Klein–Gordon levels of a pion bound to a Gaussian Er nucleus, from both sides

In the continuum in three dimensions (ħ = c = 1, unit mass), (E − V)²ψ = (1 − ∇²)ψ with V = −0.496 erf(0.34r)/r. This models a fixed nucleus with Z = 68, with rounded parameters and no other forces, and mc² is taken as 139.6 MeV. Bound the lowest positive E for ℓ = 0, ℓ = 1 and ℓ = 2. Errors are relative to the binding energy 1 − E.

Bounds are rounded outwards (lower ones down, upper ones up). Errors come from the printed numbers.

In each sector, and for any φ(r), completing a square gives 1 − ∇² ≥ M = 1 + φ′ + (2ℓ + 2)φ/r − φ². A solution needs (E − V)² ≥ M somewhere, and V ≤ 0, so E ≥ inf L with L = V + √M. From above, a trial energy E < 1 is at or above the level once ⟨(E − V)²⟩ ≥ 1 + ⟨p²⟩ in some state, so any reduced radial function u gives E ≤ ⟨V⟩ + √(1 + ⟨p²⟩ − ⟨V²⟩ + ⟨V⟩²). From a simple start, and with coefficients from convex optimization, each step adds the term that does best and can be rounded and proved in interval arithmetic, with near ties going to the shorter formula. A few of the others, picked by rank, are compared with it, using unrounded and uncertified optima. The tables give L at a few radii, the lower bound's error, and the time to round and prove it. Errors are measured from the middle of a validated node count's interval.

Take ℓ = 0. As V ≥ −0.496/r, N = ½ + √(0.25 − 0.246016) ≈ 0.563119 gives E ≥ N/√(N² + 0.246016) ≥ 0.750 (256%).
1. With φ = 0.3, M = 0.6/r + 0.91 and L ≥ 0.9112, tightest at r ≈ 3.5.
2. Adding r e^(−0.1r) removes 84% of the error. That gain would be 95% as large with r/(100 + r²) and 31% with 1/(0.5 + r). With φ = 0.04 + 0.081r e^(−0.1r), M = 0.08/r + 0.9984 + 0.243e^(−0.1r) − 0.01458r e^(−0.1r) − 0.006561r²e^(−0.2r) and L ≥ 0.9268, tightest at r ≈ 2.7 and 10.
3. Adding r/(25 + r²) removes 65% of the error. That gain would be 81% as large with r e^(−0.2r) and 36% with r e^(−2r). The constant drops out. With φ = 0.072r e^(−0.1r) + 0.65r/(25 + r²), M = 1 + 0.216e^(−0.1r) − 0.0072r e^(−0.1r) − 0.005184r²e^(−0.2r) + 1.95/(25 + r²) − 0.0936r²e^(−0.1r)/(25 + r²) − 1.7225r²/(25 + r²)² and L ≥ 0.9288, tightest at r ≈ 3.2 and 7.9.
4. Adding r/√(25 + r²) removes 76% of the error. That gain would be 67% as large with r e^(−0.2r) and under 1% with a constant. With φ = −0.008r e^(−0.1r) + 0.57r/(25 + r²) + 0.3548r/√(25 + r²), φ′ + 2φ/r = 0.0008(r − 30)e^(−0.1r) + 0.57(75 + r²)/(25 + r²)² + 0.3548(75 + 2r²)/(25 + r²)^(3/2) and L ≥ 0.92961, tightest at r ≈ 3.4 and 8.5.
A node count gives 0.92986702 < E < 0.92986703.
step | L(0.9) | L(2.6) | L(4.7) | L(7.7) | L(10) | error | time
1 | 1.0711 | 0.9176 | 0.9156 | 0.9295 | 0.9353 | 27% | 20 ms
2 | 0.9526 | 0.9270 | 0.9304 | 0.9285 | 0.9268 | 4.4% | 60 ms
3 | 0.9374 | 0.9292 | 0.9294 | 0.9289 | 0.9301 | 1.5% | 90 ms
4 | 0.93133 | 0.92981 | 0.92983 | 0.92966 | 0.92973 | 0.37% | 0.2 s
u = r e^(−0.26r) has ⟨p²⟩ = 0.0676, ⟨V⟩ ≈ −0.1003097 and ⟨V²⟩ ≈ 0.0117908, so the root is about 1.0324104 and E ≤ 0.9322 (3.3%). u = r e^(−0.361√(r² + 16)) has ⟨p²⟩ ≈ 0.07260881, ⟨V⟩ ≈ −0.10511206 and ⟨V²⟩ ≈ 0.01247070, so the root is about 1.03498148 and E ≤ 0.9298695 (0.0035%). The Schrödinger level, near 0.93117 with its rest mass, is too high by about 1.9%.

Take ℓ = 1. As V ≥ −0.496/r, N = ½ + √(2.25 − 0.246016) ≈ 1.91562 gives E ≥ N/√(N² + 0.246016) ≥ 0.9680 (6.6%).
1. With φ = 0.249, M = 0.996/r + 0.937999 and L ≥ 0.9683, tightest at r ≈ 5.9 and ∞.
2. Adding e^(−0.5r) removes 82% of the error. That gain would be 65% as large with r e^(−r). With φ = 0.2442 − 0.244e^(−0.5r), M = 0.9768/r + 0.94036636 − 0.976e^(−0.5r)/r + 0.2411696e^(−0.5r) − 0.059536e^(−r) and L ≥ 0.96968, tightest at r ≈ 5.2 and 12.
3. Adding r e^(−r) removes 39% of the error. That gain would be 89% as large with e^(−2r). With φ = 0.242 − 0.236e^(−0.5r) − 0.078r e^(−r), M = 0.968/r + 0.941436 − 0.944e^(−0.5r)/r + 0.232224e^(−0.5r) − 0.445696e^(−r) + 0.115752r e^(−r) − 0.036816r e^(−1.5r) − 0.006084r²e^(−2r) and L ≥ 0.9698, tightest at r ≈ 0.40, 5.3 and 9.9.
A node count gives 0.96998763 < E < 0.96998764.
step | L(3) | L(5.9) | L(9.7) | L(15) | L(20) | error | time
1 | 0.9863 | 0.9684 | 0.9690 | 0.9691 | 0.9691 | 5.6% | 30 ms
2 | 0.97478 | 0.96975 | 0.96973 | 0.96972 | 0.96979 | 1.0% | 90 ms
3 | 0.97263 | 0.96983 | 0.96981 | 0.96996 | 0.97011 | 0.63% | 0.1 s
u = r² e^(−0.23r) has ⟨p²⟩ = 0.0529, ⟨V⟩ ≈ −0.055636 and ⟨V²⟩ ≈ 0.003824, so the root is about 1.025754 and E ≤ 0.97012 (0.44%). u = r^2.23 e^(−0.261r) has ⟨p²⟩ ≈ 0.05500322, ⟨V⟩ ≈ −0.05680392 and ⟨V²⟩ ≈ 0.00391112, so the root is about 1.02680027 and E ≤ 0.9699964 (0.029%).

Take ℓ = 2. As V ≥ −0.496/r, N = ½ + √(6.25 − 0.246016) ≈ 2.95030 gives E ≥ N/√(N² + 0.246016) ≥ 0.986160 (0.14%).
1. With φ = 0.169, M = 1.014/r + 0.971439 and L ≥ 0.98556, tightest at r ≈ 5.9 and ∞.
2. Adding r/(4 + r²) removes 97% of the error. That gain would be 99.8% as large with r/(1 + r). With φ = 0.16574 + 0.0505r/(4 + r²), M = 0.99444/r + 0.9725302524 + 0.3535/(4 + r²) − 0.01673974r/(4 + r²) − 0.10355025r²/(4 + r²)² and L ≥ 0.986162, tightest at r ≈ 8.5 and 21.
A node count gives 0.986179062 < E < 0.986179063.
step | L(7) | L(13) | L(20) | L(29) | L(40) | error | time
1 | 0.98575 | 0.98627 | 0.98621 | 0.98609 | 0.98599 | 4.5% | 20 ms
2 | 0.986195 | 0.986164 | 0.986162 | 0.986163 | 0.986164 | 0.12% | 0.1 s
u = r³ e^(−0.17r) has ⟨p²⟩ = 0.0289, ⟨V⟩ ≈ −0.02808930 and ⟨V²⟩ ≈ 0.00094339, so the root is about 1.01427098 and E ≤ 0.9861817 (0.019%). u = r^3.01 e^(−0.169r) has ⟨p²⟩ ≈ 0.028371604, ⟨V⟩ ≈ −0.027832257 and ⟨V²⟩ ≈ 0.000925747, so the root is about 1.014012077 and E ≤ 0.98617982 (0.0055%).

Without the node counts, the best bounds above put the steps from one of these levels to the next between 5.574 and 5.638 MeV, and between 2.256 and 2.287 MeV.